Sums of squares for the XXZ chain in a transverse field

Each site n ∈ ℤ has a spin ½, with Pauli matrices Xₙ, Yₙ, Zₙ, and

H = Σₙ [YₙYₙ₊₁ + ZₙZₙ₊₁ + 0.5 XₙXₙ₊₁ − 0.5 Zₙ].

Bound the ground-state energy per site, e, by writing H as a constant plus squares.

Bounds are rounded outwards (lower ones down, upper ones up), but values after ≈ are rounded to the nearest. Gaps come from the printed numbers, unless stated otherwise.

Term by term, e ≥ −3. Anticommuting terms do better: (0.5X₁X₂ − 0.5Z₁)² = 0.5 and (Y₁Y₂ + Z₂Z₃)² = 2, so e ≥ −√0.5 − √2 ≥ −2.122.

A square A†A has a nonnegative mean, and a Pauli string's lies in [−1, 1]. Write ≃ for equality once summed over translates.
A = 2 − 11Z₂ − 6Z₃ + 7iY₁X₂ − 3iY₂X₃ has A†A = 219 − 44Z₂ − 24Z₃ + 154Y₁Y₂ + 66X₂X₃ − 36Y₂Y₃ + 132Z₂Z₃ ≃ 219 − 68Z₁ + 66X₁X₂ + 118Y₁Y₂ + 132Z₁Z₂.
The summand of H is then ≃ (1/132) A†A − 73/44 + (1/66) Z₁ + (7/66) Y₁Y₂, so e ≥ −73/44 − 1/66 − 7/66 = −235/132 ≈ −1.7803.

A better choice:
B = 8Z₁ + 11Z₂ − 12Z₃ − 9Z₄ − Z₅ − 8iX₂Y₃ + 9iY₂X₃ has B†B = 556 + 176Z₁Z₂ + 390X₂X₃ + 392Y₂Y₃ − 408Z₂Z₃ + 216Z₃Z₄ + 18Z₄Z₅ − 192Z₁Z₃ − 198Z₂Z₄ + 24Z₃Z₅ − 144Z₁Z₄ − 22Z₂Z₅ − 16Z₁Z₅ ≃ 556 + 390X₁X₂ + 392Y₁Y₂ + 2Z₁Z₂ − 366Z₁Z₃ − 166Z₁Z₄ − 16Z₁Z₅.
C = 3 − Z₁ − 10Z₂ − 9Z₃ − 6Z₄ − 4Z₅ + 6iY₁X₂ + iY₂X₃ has C†C = 280 − 6Z₁ − 60Z₂ − 54Z₃ − 36Z₄ − 24Z₅ − 12X₁X₂ + 120Y₁Y₂ + 20Z₁Z₂ − 20X₂X₃ + 18Y₂Y₃ + 180Z₂Z₃ + 108Z₃Z₄ + 48Z₄Z₅ + 18Z₁Z₃ + 120Z₂Z₄ + 72Z₃Z₅ + 12Z₁Z₄ + 80Z₂Z₅ + 8Z₁Z₅ ≃ 280 − 180Z₁ − 32X₁X₂ + 138Y₁Y₂ + 356Z₁Z₂ + 210Z₁Z₃ + 92Z₁Z₄ + 8Z₁Z₅.
The summand of H is then ≃ 0.00151 B†B + 0.00278 C†C − 1.61796 + 0.0004 Z₁ + 0.00006 X₁X₂ + 0.02444 Y₁Y₂ + 0.0073 Z₁Z₂ − 0.03114 Z₁Z₃ − 0.0051 Z₁Z₄ + 0.00192 Z₁Z₅, so e ≥ −1.68832, after subtracting the sizes of the leftover strings.

Matrix-product states of bond dimension χ give e ≤ −1.460 (χ = 2), −1.505 (χ = 4), −1.512 (χ = 8) and −1.513 (χ = 16 to 32). From its unrounded means, the best has ⟨B†B⟩ = 39 and ⟨C†C⟩ = 26.2. With their weights these contribute 0.059 + 0.073 = 0.132 to its excess of about 0.175 over −1.68832, and the leftover strings the rest. The best product state found has −1.031, which puts the correlation energy at about 0.482. Gaps to −1.513 below are fractions of that.

A semidefinite program finds the best squares built from all strings, of limited length, in a window of sites, with leftover terms of H bounded by their size:

most factors | most sites spanned | window | strings | e ≥ | gap | time
1 | 1 | 4 | 13 | −2.50001 | 205% | 0.01 s
1 | 1 | 12 | 37 | −2.50001 | 205% | 0.02 s
2 | 2 | 4 | 40 | −1.687 | 36% | 0.02 s
2 | 2 | 10 | 112 | −1.558 | 9.3% | 0.1 s
2 | 3 | 6 | 100 | −1.588 | 16% | 0.08 s
3 | 3 | 4 | 112 | −1.687 | 36% | 0.06 s
3 | 3 | 6 | 208 | −1.580 | 14% | 0.5 s
2 | 3 | 10 | 184 | −1.550 | 7.7% | 0.4 s
3 | 3 | 8 | 304 | −1.553 | 8.3% | 3 s
3 | 4 | 6 | 397 | −1.580 | 14% | 2 s

So −1.550 ≤ e ≤ −1.513. The lower bound comes from the row (2, 3, 10), by a separate certificate that is not printed. The row (2, 3, 10) falls from −1.550 to −1.574 when the squares may not use Xₙ anywhere, −1.564 without YₙZₙ₊₁, −1.564 without ZₙYₙ₊₁, −1.561 without Yₙ, −1.553 without ZₙXₙ₊₁, −1.553 without XₙZₙ₊₁ and −1.551 without the identity. Dropping Zₙ alone widens its unrounded gap by under 2%. Other strings, which it uses no more than these, were not tested.

uncertified mean | best row's optimum | trial state
YₙYₙ₊₁ | −0.654 | −0.636
ZₙZₙ₊₁ | −0.607 | −0.599
XₙXₙ₊₁ | −0.519 | −0.501
Zₙ | 0.058 | 0.058
ZₙZₙ₊₂ | 0.300 | 0.285
ZₙZₙ₊₃ | −0.271 | −0.212
ZₙZₙ₊₄ | 0.201 | 0.146